Moment hierarchy for the transverse-field Ising ferromagnet on a partly bond-decorated martini lattice, J = (−1, −0.2, −1), h = 1.2

Spins 1/2 with Pauli matrices X, Y, Z sit on the infinite martini lattice with an extra site on each bond of one kind. Its 2D cell has seven sites (A1 to A3, B, C1 to C3), and C1(0,1) is C1 shifted by (0,1) cells. Each cell's nine bonds form three symmetry classes:
class 1, J₁ = −1: A1–A2, A1–A3, A2–A3 (original bonds, making triangles)
class 2, J₂ = −0.2: A1–C1, A2–C2, A3–C3 (making dimers)
class 3, J₃ = −1: B–C1(0,1), B–C2(1,0), B–C3 (making three-arm stars)
H = Σ J ZᵢZⱼ − h Σ Xᵢ counts each bond once, with h = 1.2. Bound the ground-state energy per site, e.

Bounds and proved ranges are rounded outwards (lower ends down, upper ends up). Gaps and percentages come from the printed numbers.

Let z₁, z₂, z₃ be the means of ⟨ZZ⟩ over each class and x(A), x(B), x(C) those of ⟨X⟩ over each letter's sites. Then e = −(3/7)z₁ − (3/35)z₂ − (3/7)z₃ − (18/35)x(A) − (6/35)x(B) − (18/35)x(C). Squares give a first bound. Products are symmetrized, so that anticommuting strings cancel, and a string outside H is bounded by ±1.
Call A1 site 0 and A2, A3, C1 sites 1 to 3, with T₁ = Z₀Z₁+Z₀Z₂, T₂ = Z₀Z₃ and T₃ = X₀. For V = −1.36 + 0.51 T₁ + T₃,
  0 ≤ V² = 1.8496 − 1.3872 T₁ − 2.72 T₃ + 0.2601 T₁² + 1.02 T₁T₃ + T₃².
On average T₁ = 2z₁, T₃ = x(A), T₁² = 2 + 2z₁, T₁T₃ = 0 and T₃² = 1, so −2.2542 z₁ − 2.72 x(A) ≥ −3.3698.
Call B site 0 and C3, C1(0,1), C2(1,0) sites 1 to 3, with T₁ = Z₀Z₁+Z₀Z₂+Z₀Z₃ and T₂ = X₀. For V = −1.25 + 0.25 T₁ + T₂,
  0 ≤ V² = 1.5625 − 0.625 T₁ − 2.5 T₂ + 0.0625 T₁² + 0.5 T₁T₂ + T₂².
On average T₁ = 3z₃, T₂ = x(B), T₁² ≤ 9, T₁T₂ = 0 and T₂² = 1, so −1.875 z₃ − 2.5 x(B) ≥ −3.125.
Call C1 site 0 and A1, B(0,−1) sites 1 to 2, with T₁ = Z₀Z₁, T₂ = Z₀Z₂ and T₃ = X₀. For V = −1.25 + 0.16 T₁ + 0.59 T₂ + T₃,
  0 ≤ V² = 1.5625 − 0.4 T₁ − 1.475 T₂ − 2.5 T₃ + 0.0256 T₁² + 0.1888 T₁T₂ + 0.32 T₁T₃ + 0.3481 T₂² + 1.18 T₂T₃ + T₃².
On average T₁ = z₂, T₂ = z₃, T₃ = x(C), T₁² = 1, T₁T₂ ≤ 1, T₁T₃ = 0, T₂² = 1, T₂T₃ = 0 and T₃² = 1, so −0.4 z₂ − 1.475 z₃ − 2.5 x(C) ≥ −3.125.
Multiplying by 0.1891, 0.06674 and 0.2057 and adding gives e ≥ −1.48861 + R, with the remainder R = −0.00231 z₁ − 0.00344 z₂ − 0.00003 z₃ + 0.00007 x(A) − 0.00458 x(B) − 0.00004 x(C) (rounded away from zero). Since z₁ ≤ 1, z₂ ≤ 1, z₃ ≤ 1, x(A) ≥ −1, x(B) ≤ 1 and x(C) ≤ 1, R ≥ −0.01047. So e ≥ −1.4991.

Any state bounds e from above. These repeat a unit along the given cell vectors, perhaps with commuting or disjoint gates on top, so that interval arithmetic can evaluate them on the infinite lattice.
optimized unit | repeated by | e ≤
seven unentangled spins | (1,0) (0,1) | −1.3462
seven spins with 9 commuting gates exp(−iθSᶻSᶻ), one a bond, in local axes | (1,0) (0,1) | −1.4081
one 14-site cluster | (1,0) (1,−2) | −1.4127
two 14-site clusters joined by five 4-site gates | (2,0) (0,2) | −1.4148

The matrix ⟨P†Q⟩ over any list of operators is positive semidefinite in every state. A ground state averaged over symmetries keeps its energy, so entries can be equated under translations and 6 point operations, and many vanish or coincide by spin symmetries and time reversal. Optimizing over the remaining entries, or moments, is a semidefinite program, whose dual certificate is verified in interval arithmetic. Lists are centred on A1, B and C1, with 1 included, and reach is the sum of an operator's sites' distances from the centre, in bonds. For example, with A1, A2, C1, A3 as sites 0 to 3, the matrix's real part includes
P \ Q | Z₀ | Z₁ | Z₂ | Z₃ | iY₀
Z₀ | 1 | z₁ | z₂ | z₁ | x(A)
Z₁ | z₁ | 1 | ⟨Z₁Z₂⟩ | z₁ | 0
Z₂ | z₂ | ⟨Z₁Z₂⟩ | 1 | ⟨Z₁Z₂⟩ | 0
Z₃ | z₁ | z₁ | ⟨Z₁Z₂⟩ | 1 | 0
iY₀ | x(A) | 0 | 0 | 0 | 1

rung | operators added (how many at each centre) | moments | e ≥ | relative gap to −1.4148 | seconds
1 | X, Y, Z to reach 1 (12+12+9); H's own bond strings to reach 1 (3+3+2) | 27 | −1.4522 | 2.6% | <0.1
2 | X, Y, Z to reach 3 (33+39+33); H's own bond strings to reach 6 (11+15+11) | 149 | −1.4323 | 1.2% | <0.1
3 | other Pauli strings on bonds to reach 4 (56+48+56) | 509 | −1.4175 | 0.19% | 0.3
4 | products of spins two steps apart to reach 3 (63+54+45) | 966 | −1.4166 | 0.13% | 1
5 | three-spin products to reach 2 (81+81+27) | 1225 | −1.4165 | 0.12% | 2
6 | X, Y, Z to reach 6 (111+111+99); other Pauli strings on bonds to reach 6 (88+120+88) | 4422 | −1.4157 | 0.064% | 30
Three-spin products live on connected triples.

Starting from rung 5's −1.4165, each group of operators is either dropped or extended by one shell, and the extensions' gains were used to choose rung 6:
operators | e ≥ if dropped | next reach (how many) | moments | e ≥ if extended
X, Y, Z | −1.4189 | 4 (51+57+51) | 1756 | −1.4160
H's own bond strings | −1.4165 | 7 (17+21+17) | 1427 | −1.4165
other Pauli strings on bonds | −1.4170 | 5 (88+96+88) | 2071 | −1.4164
products of spins two steps apart | −1.4166 | 4 (99+108+90) | 2072 | −1.4164
three-spin products | −1.4166 | 3 (162+162+135) | 1771 | −1.4164
Dropping X, Y, Z costs most, 0.0024 or 141% of that rung's gap. Of the extensions that were run, that of X, Y, Z gains most, 0.0005 or 29% of that rung's gap. Adding other Pauli strings on bonds gained 0.0148 at first, but only 0.0005 of that is lost by dropping them now.

Rung 6 raises the −1.4991 worked out above to −1.4157, with a separate certificate that isn't printed. So −1.4157 ≤ e ≤ −1.4148. Quantum Monte Carlo on 1008 sites at temperature 1/10 gives an uncertified −1.4166 ± 0.0005, which is 0.0009 below the lower bound, but within twice its error of it. Minimizing and maximizing a mean under rung 5 and e ≤ −1.4148 bounds it too.
symmetry-averaged mean | rung 6, uncertified | best trial state | proved range
z₁ | 0.581 | 0.578 | 0.519 to 0.647
z₂ | 0.136 | 0.111 | 0.077 to 0.255
z₃ | 0.442 | 0.437 | not run
x(A) | 0.741 | 0.745 | not run
x(B) | 0.753 | 0.758 | not run
x(C) | 0.885 | 0.890 | 0.842 to 0.913
ZZ on A1–B(0,−1) (2 steps) | 0.104 | not run | 0.039 to 0.267
ZZ on A1–C2 (2 steps) | 0.110 | not run | 0.054 to 0.233
ZZ on A1–C3(0,−1) (3 steps) | 0.068 | not run | 0.016 to 0.204
ZZ on A1–B (3 steps) | 0.088 | not run | not run
ZZ on A1–A3(0,−1) (4 steps) | 0.033 | not run | not run

At other values of h, rung 5 and a state with commuting gates, its repeating unit and angles chosen afresh for each row, give these bounds, beside some of the rung's uncertified means:
h | e ≥ | e ≤ | relative gap | x(A) | x(B) | x(C) | ZZ on A1–B(0,−1)
0.45 | −1.0037 | −1.0032 | 0.050% | 0.21 | 0.17 | 0.36 | 0.96
0.7 | −1.0932 | −1.0886 | 0.42% | 0.37 | 0.34 | 0.57 | 0.81
0.95 | −1.2319 | −1.2121 | 1.6% | 0.58 | 0.58 | 0.77 | 0.44
1.45 | −1.6256 | −1.6205 | 0.31% | 0.82 | 0.83 | 0.93 | 0.07
1.7 | −1.8473 | −1.8438 | 0.19% | 0.87 | 0.87 | 0.95 | 0.04
2.2 | −2.3109 | −2.3089 | 0.087% | 0.93 | 0.92 | 0.97 | 0.02